Temple's bound for Li₂H₂⁷⁺ as a trapezoid

Nuclei 1,2 (charge 3) are at height z = 0, 0.75 from the z axis, at azimuths 0° and 180°; nuclei 3,4 (charge 1) are at height z = 1.2, 1.5 from the z axis, at azimuths 0° and 180°. They are held fixed. An electron in ℝ³, at distances r₁, …, r₄ from them, has H = −½Δ − 3/r₁ − 3/r₂ − 1/r₃ − 1/r₄ in atomic units. We enclose its ground energy E from a trial function's mean ⟨H⟩ and variance σ².

Bounds are rounded outwards (lower ones down, upper ones up), and gaps come from the printed numbers. Each basis's ⟨H⟩ and Eckart's numerator are rounded up, and ρ and Eckart's denominator down.

The point group C₂v makes the sites within {1,2} and {3,4} equivalent. The distances, which the sums use unrounded, are
site | to 1 | to 2 | to 3 | to 4 | others' charge/distance, summed | ⟨H⟩ in its 1s orbital
1 | 0 | 1.5 | 1.42 | 2.55 | 3.10 | −7.60
3 | 1.42 | 2.55 | 0 | 3 | 3.63 | −3.80

The ground state has no node, so the group leaves it unchanged, and all trial functions below are invariant too. If ρ is at most the next level of that symmetry, then ⟨(H−E)(H−ρ)⟩ ≥ 0, so E ≥ ⟨H⟩ − σ²/(ρ − ⟨H⟩) once ⟨H⟩ < ρ. Birman–Schwinger with N Sturmian shells on each of the 4 sites and a bounded tail certifies these floors under the first three such levels:
N | lowest | second | third | time
2 | −11.0 | −5.81 | −5.65 | 10 ms
4 | −8.58 | −4.47 | −4.23 | 10 ms
6 | −8.14 | −4.30 | −3.92 | 30 ms
8 | −8.01 | −4.27 | −3.84 | 70 ms
12 | −7.94 | −4.26 | −3.80 | 0.6 s
15 | −7.918 | −4.254 | −3.792 | 2.7 s
So take ρ = −4.26.

As a first trial function u, add up
2e^(−0.8rᵢ²) + 10e^(−4rᵢ²) + 8e^(−25rᵢ²) for i = 1,2.
With T = −½Δ and V = T − H, normalized u has ⟨T⟩ = 4.05, ⟨V⟩ = 11.82, ‖Tu‖² = 67.47, 2⟨Tu,Vu⟩ = 197.14 and ⟨V²⟩ = 208.88. So ⟨H⟩ is in [−7.78, −7.77] and σ² = ‖Hu‖² − ⟨H⟩² ≈ 67.47 − 197.14 + 208.88 − 60.42, from unrounded integrals, is at most 18.8, which gives E ≥ −7.78 − 18.8/3.51 ≥ −13.2.

Now give each site Gaussians with exponents 0.2×2.5ʲ, j = 0–31 for s, 1–10 for p, 1–6 for d and 2–4 for f, and keep their combinations of that symmetry; the interval integrals take 2.3 s. Temple uses the Ritz vector, and Lehmann's bound is Temple's maximized over the basis, which grows in j or in angular momentum, whichever gives the smaller σ². The split is the percentage of σ² within 0.04 of a site, from 0.04 to 0.4, and beyond 0.4 (uncertified).
basis | size | ⟨H⟩ | σ² ≤ | split | Temple | Lehmann | its gap/(−E)
s, j≤3 | 8 | −7.432 | 19.0 | 37/53/10 | −13.43 | −10.02 | 33%
s, j≤6 | 14 | −7.829 | 14.4 | 85/13/2 | −11.87 | −9.58 | 22%
s, j≤10 | 22 | −7.841 | 3.11 | 90/2/8 | −8.71 | −8.52 | 8.6%
s, j≤15 | 32 | −7.841 | 0.592 | 51/7/42 | −8.01 | −8.00 | 2.0%
s, j≤20 | 42 | −7.8417 | 0.321 | 10/13/77 | −7.932 | −7.926 | 1.1%
sp, j≤20 | 82 | −7.8922 | 0.0735 | 41/6/53 | −7.913 | −7.911 | 0.24%
spd, j≤20 | 118 | −7.89549 | 0.0372 | 81/4/15 | −7.9058 | −7.9046 | 0.12%
spd, j≤25 | 128 | −7.89549 | 0.0107 | 33/15/52 | −7.8985 | −7.8977 | 0.028%
spdf, j≤25 | 152 | −7.895703 | 0.00423 | 73/9/18 | −7.89687 | −7.89670 | 0.013%
spdf, j≤31 | 164 | −7.895703 | 0.00151 | 24/24/52 | −7.89612 | −7.89596 | 0.0033%
In the last row Temple's bound is 0.00151/3.64 ≈ 0.00041 under ⟨H⟩, and beats the Sturmian floor −7.918.

Raising the top exponent from 1907 to 186265 divides σ² by 5.3 and lifts Temple's bound by 0.70, while the unrounded ⟨H⟩ moves by 5×10⁻⁵. A missing cusp costs variance in proportion to (charge × ψ)² at the site. The best ψ has |ψ| = 2.0 at {1,2} and |ψ| = 0.040 at {3,4}, which, counting every site, predicts shares of 100% and <1%; within 0.04 of the sites, the row s, j≤10 has 100% and <1%. In the row s, j≤3, Lehmann's vector cuts Temple's error, measured from −7.895703, 2.6-fold although only 56% of it is the wanted state; 8% is the last row's second Ritz state, at −4.25.

Leaving out some of the 164 functions moves the two unrounded bounds as follows:
left out | ⟨H⟩ rises by | Lehmann falls by
j>10 | 5.5×10⁻⁵ | 0.23
exponents up to 0.5 | 0.00053 | 0.00050
p | 0.017 | 0.012
d | 0.0026 | 0.0051
f | 0.00021 | 0.00096
those on {1,2} | 1.6 | 1.6
those on {3,4} | 0.00020 | 0.00025

With ρ = −5.81 from N = 2, Temple's last gap would be 0.00072 in place of 0.00041. Ignoring symmetry, ρ couldn't exceed the first excited level, about −7.293 (uncertified), which would widen the gap at least 6.0-fold. Lehmann's method with two levels under ρ = −3.8 gives E ≥ −7.89593. Its floor for the second level of this symmetry is no better than the Sturmian one, which, with the second Ritz value, puts that level in [−4.2540, −4.2507], which is [3.6417, 3.6453] above E. By Eckart's inequality, at most (⟨H⟩ − E)/(ρ − E) ≤ 0.00023/3.63 ≤ 6.4×10⁻⁵ of the last Ritz vector's squared norm lies outside the true state. Altogether −7.89593 ≤ E ≤ −7.895703.